Which of these steps are valid? Checking proposed lower bounds for the ²D energy of Co²²⁺

In Co²²⁺, N = 5 electrons move around a fixed nucleus of charge Z = 27. In atomic units their nonrelativistic Hamiltonian is H = Σ h_i + Σ 1/r_ij, with h = −½∇² − Z/r and the second sum over the 10 pairs. We bound E, the lowest energy with total spin S = 1/2, orbital angular momentum L = 2 and even parity, in the continuum and not just in a basis set. H conserves those and the z components of S and L, so we fix them all. States and levels of H always mean those of this sector. Working is shown rounded, but the final bounds have been verified in interval arithmetic from the exact integrals. Bounds on E are rounded outwards, and other bounds may be too. Some working uses unrounded values, so its last digits may not match, and a number printed as zero may only be small.

Shells and pairs
The levels of h are −Z²/2n², which is −364.5 for the K shell (1s) and −91.125 for the L shell (2s and 2p). Call everything orthogonal to them external, or X. There h ≥ −Z²/18 = −40.5. The lowest occupation of the shells is K²L³, with a one-electron energy of −(11/8)Z² = −1002.375. Its only ²D term comes from the configuration 1s² 2s 2p². Call it Φ. Here are the hydrogenic pair states, with the mean number of pairs that Φ has in each.
pair | number | ⟨r₁₂⟩ | ⟨1/r₁₂⟩
1s² ¹S | 1 | 0.08102 | 16.88
1s2s ¹S | 1/2 | 0.2285 | 6.259
1s2s ³S | 3/2 | 0.2319 | 5.074
1s2p ¹P° | 1 | 0.1892 | 7.016
1s2p ³P° | 3 | 0.1993 | 6.095
2s² ¹S | 0 | 0.3135 | 4.061
2s2p ¹P° | 1/2 | 0.2491 | 5.168
2s2p ³P° | 3/2 | 0.3299 | 3.586
2p² ¹S | 0 | 0.2530 | 5.854
2p² ³P | 0 | 0.2674 | 4.430
2p² ¹D | 1 | 0.2616 | 4.999
The pairs 2s² ¹S and 2p² ¹S have the same symmetry. The element between them is 0.06991 for r₁₂.

The upper bound
Summed over the pairs, the repulsion is 16.88 + (1/2)·6.259 + (3/2)·5.074 + 7.016 + 3·6.095 + (1/2)·5.168 + (3/2)·3.586 + 4.999 = 65.9, so the hydrogenic state has the energy −936.5. With Z − q in place of Z in its orbitals, it has −(11/8)(Z² − q²) + 2.440(Z − q). That is least at q = 0.887, and gives E ≤ −937.5. Hydrogenic orbitals with the separate charges 26.6 for 1s, 25.6 for 2s and 24.7 for 2p, made orthogonal in order of n, give E ≤ −938.3.

A valid lower bound to start from
Bazley's inequality says that 1/r₁₂ ≥ Π(Π r₁₂ Π)⁻¹Π for any projector Π on pair states. For each pair we may choose Π according to where the other electrons are, since that commutes with everything that acts on the pair. Take Π to project on the KK, KL or LL pair states, whichever makes the number of K electrons 2. The resulting Hamiltonian conserves the occupation of the shells. With two K electrons, each pair within the K and L shells keeps a repulsion of 1/⟨r₁₂⟩. The exception is 2s² ¹S with 2p² ¹S, whose 2 × 2 matrix has to be inverted. That gives them 3.399 and 4.211, with −0.9392 between them. All other pairs keep nothing.

Φ keeps a repulsion of 12.34 + (1/2)·4.376 + (3/2)·4.312 + 5.286 + 3·5.017 + (1/2)·4.014 + (3/2)·3.032 + 3.822 = 51.7, which gives an energy of −950.7. Each other occupation that occurs in the sector has a floor under its energy.
occupation | one-electron energy ≥ | lowest term | repulsion kept | floor
K²L²X | −951.8 | 1s² 2s² with 1s² 2p² ¹S | 32.8 | −918.9
K²LX² | −901.1 | 1s² 2s ²S | 21.0 | −880.1
Of the remaining occupations that symmetry doesn't rule out, K²X³ has the lowest floor, −838.2.
So −950.7 ≤ E ≤ −938.3. Here, as exercises, are some proposals for other steps that a proof might take. We set them knowing the answers, and any of them may be wrong on purpose. An operator inequality has to hold in every state, so one test function can refute it, but only an argument can confirm it.

Proposal 1
For ψ = 2s2p ³P°, start from Bazley's inequality for a higher power, 1/r₁₂² ≥ |ψ⟩⟨ψ|/⟨r₁₂²⟩, and take the square root of both sides.
Check: The two sides don't commute, but powers between 0 and 1 preserve inequalities between positive operators all the same (Löwner and Heinz). So the step is valid. With ⟨r₁₂²⟩ = 0.123 it keeps 2.85, against 1/⟨r₁₂⟩ = 3.03.

Proposal 2
Let the pair state ψ = 1s2p ¹P° keep more, at the price of an attraction in every other pair state: 1/r₁₂ ≥ 6.28|ψ⟩⟨ψ| − κ(1 − |ψ⟩⟨ψ|), with κ = 6.
Check: This gives up 7.016 − 6.28 = 0.736 in ψ. Test it on f = [1 + c(r₁₂ − ⟨r₁₂⟩)]ψ, which keeps the electrons further apart and has ⟨ψ|f⟩ = 1. With u = ⟨r₁₂⟩⟨1/r₁₂⟩ − 1 = 0.327, its repulsion is ⟨1/r₁₂⟩ − 2cu + c²u⟨r₁₂⟩, and its weight outside ψ is c² times the variance of r₁₂, which is 0.00795. At the worst c, 2.99, we find that ψ must give up at least 0.327²/(0.327·0.189 + 6·0.00795) = 0.978. So the step is false. For a sufficient condition, the Schur complement shows that it is enough to give up 1/(1/Δ + κ/σ²), where Δ = ⟨1/r₁₂⟩ − 1/⟨r₁₂⟩ = 1.73 and σ² = 32.2 is the variance of 1/r₁₂. That comes to 1.31, so the step becomes valid with 5.70 in place of 6.28.

Proposal 3
The same floors, taken over all terms, show that the ground-state energy of Co²³⁺ is at least −878.5. One more electron has h ≥ −364.5, and its repulsion is positive, so E ≥ −1243.0.
Check: For each position of the last electron, the state is antisymmetric in the other four, so their bound applies. So the step is valid. But it forgets the Pauli principle between the last electron and the others, and puts it in the full K shell, which costs (3/8)Z² = 273.375.

Proposal 4
Use Temple's inequality, E ≥ μ − σ²/(β − μ), where μ and σ² are the mean and variance of H in Φ. For the second level β, take the one-electron energy of K²L²X.
Check: Here μ = −936.5 and σ² = 431. With β = −951.8, the formula gives −908.3. The inequality needs β to be above μ, and no higher than the true second level. The second condition holds, since the repulsion is positive. But the first fails, and the result is above our upper bound, so the step is false. A better β is available. What we have proved is that H is at least −919.0 on the sector's states orthogonal to Φ, so by the min-max principle its second level is at least that. With that β, Temple's inequality gives E ≥ −961.0.

Proposal 5
Give both ψ = 2p² ¹D and the excited pair ψ′ = 2p3p ¹D some repulsion, with 1/r₁₂ ≥ 3.63|ψ⟩⟨ψ| + 1|ψ′⟩⟨ψ′|.
Check: The mean distances are 0.2616 and 0.4924, whose inverses are 3.82 and 2.03, so each term would be valid alone. But the two states have the same symmetry, and r₁₂ has an element of size 0.0711 between them. The sum is valid exactly if the 2 × 2 matrix of r₁₂ is at most diag(1/3.63, 1/1). The diagonal margins are 0.0139 and 0.508, and their geometric mean, 0.0838, has to be at least that element. So the step is valid. The second coefficient could go up to 1.16.

Proposal 6
Raise the floor under external p electrons. Count the p orbitals χ with radial part r² exp(−11r) along with the K and L shells. Then every p orbital orthogonal to all of these has ⟨h⟩ ≥ −23.3.
Check: Made orthogonal to 2p, χ has the weight 0.865 in 3p, at −40.5, and 0.059 in 4p, at −22.8. The combination of those two that is orthogonal to χ has ⟨h⟩ = −(0.059·40.5 + 0.865·22.8)/0.924 = −23.9. So the step is false. In the other direction, an orbital orthogonal to χ has a weight of at most 1 − 0.865 in 3p, and the rest is at −22.8 or above. So ⟨h⟩ ≥ −25.2 is valid.

Proposal 7
Sharpen Bazley's inequality for the KL and LL pairs of Φ, by letting a pair that leaves its shells attract with strength κ = 10. Those pairs now lose Δ = 9.63 of their repulsion, and the parts of ψ/r₁₂ that leave their shells have a total squared norm of σ² = 131. The Schur complement cuts the loss to 1/(1/Δ + κ/σ²) = 5.55. Since −918.9 − κ is still high enough, E ≥ −946.6.
Check: The inequality for each pair is right. But a state pays κ once for every pair whose removal leaves the same shells as removing one of those pairs from K²L³. The lowest floor after paying is that of K²L²X, which has four such pairs, and falls to −918.9 − 4·10 = −958.9. So the step is unproved, and that floor is all that it gives.

Proposal 8
Replace the repulsion by a simpler function, with 1/r₁₂ ≥ 8.7 − 20r₁₂.
Check: The function 1/r + 20r is least at r = 1/√20 = 0.224, where it is 8.94. That has to be at least 8.7, so the step is valid. Summed over the pairs of Φ, the right side has the mean 10·8.7 − 20·2.21 = 42.8, against the 51.7 that Bazley's inequality keeps.